A particle in a convex heptagon

The vertices are A(0, 0), B(4, 0), C(5, 2), D(5, 3), E(3, 4), F(2, 4) and G(1, 3). Bound the lowest eigenvalue λ of the continuum −∇² with hard walls.

Bounds are rounded outwards (lower ones down, upper ones up), and mean energies are rounded up. Gaps and errors come from the printed bounds.

Each side has a linear function d that vanishes on it, and a point's distance from it is d/|∇d|.

side | function | length | value at (3, 2) | length/distance
AB | d₁ = y | 4 | 2 | 2
BC | d₂ = y + 8 − 2x | √5 | 4 | 5/4
CD | d₃ = 5 − x | 1 | 2 | 1/2
DE | d₄ = 11 − x − 2y | √5 | 4 | 5/4
EF | d₅ = 4 − y | 1 | 2 | 1/2
FG | d₆ = x + 2 − y | √2 | 3 | 2/3
GA | d₇ = 3x − y | √10 | 7 | 10/7

The area is S = 15, the perimeter P = 15.049, and the last column adds up to Q = 7.5952. As 3d₁ + d₄ + d₆ = 13, the inradius is R ≤ 13/(3 + √5 + √2) ≤ 1.955. With j = 2.4048255… the first zero of J₀, the classical inequalities for convex regions give:

name | inequality | bound
Hersch | λ ≥ (π/2R)² | 0.6455
Makai | λ ≥ (πP/4S)² | 0.6208
Faber–Krahn | λ ≥ πj²/S | 1.211
Pólya–Szegő | λ ≤ j²Q/2S | 1.465
Pólya | λ ≤ (πP/2S)² | 2.484

Next, |∇ψ|² = (1/10)(∂xψ + 3∂yψ)² + (1/10)(3∂xψ − ∂yψ)². The longest chords in these directions are (4/3)×(1, 3) (between F and (2/3, 0)) and (9/7)×(3, −1) (between G and (34/7, 12/7)). On a chord t×v, the squared derivative along v costs at least π²/t², so λ ≥ π²(9/160 + 49/810) ≥ 1.152.

Barta's bound is the infimum of −∇²φ/φ for a positive φ. With φ = d₁^0.8 d₂^0.35 d₃^0.55 d₄^0.3 d₅^0.6 d₇^0.85 that ratio is

0.16/d₁² + 1.1375/d₂² + 0.2475/d₃² + 1.05/d₄² + 0.24/d₅² + 1.275/d₇² − 0.56/(d₁d₂) + 0.96/(d₁d₄) + 0.96/(d₁d₅) + 1.36/(d₁d₇) − 0.77/(d₂d₃) + 0.42/(d₂d₅) + 4.165/(d₂d₇) − 0.33/(d₃d₄) + 2.805/(d₃d₇) − 0.72/(d₄d₅) + 0.51/(d₄d₇) − 1.02/(d₅d₇).

Exact Bernstein coefficients on 14 triangles show it to be at least 0.827. At (2.9, 2.1), where d = (2.1, 4.3, 2.1, 3.9, 1.9, 2.8, 6.6), it is 0.8289. This bound is below Faber–Krahn's.

Crouzeix–Raviart elements prove λ₂ ≥ 2.98, so Temple's bound is mean − variance/(2.98 − mean). The trial states are d₁d₂d₃d₄d₅d₆d₇ times a polynomial. The mean energy and variance below belong to the polynomial that is best for Temple, and Rayleigh's upper bound has its own.

degree | terms | mean | variance | Temple | Rayleigh | gap/Rayleigh | time
0 | 1 | 1.968 | 3.19 | no bound | 1.968 | – | 10 ms
1 | 3 | 1.538 | 0.933 | 0.890 | 1.490 | 40% | 10 ms
2 | 6 | 1.556 | 0.8773 | 0.939 | 1.389 | 32% | 10 ms
4 | 15 | 1.6468 | 0.785 | 1.057 | 1.328 | 20% | 20 ms
6 | 28 | 1.639 | 0.706 | 1.112 | 1.310 | 15% | 40 ms
8 | 45 | 1.622 | 0.6534 | 1.140 | 1.3043 | 13% | 50 ms

Lehmann–Goerisch with 986 quintic finite-element functions gives 1.300579 ≤ λ ≤ 1.300581. Measured from the latter, Temple's error at degree 8 is about 43 times Rayleigh's. At G, with 153.4°, ψ grows as r^1.17, but these polynomials as r².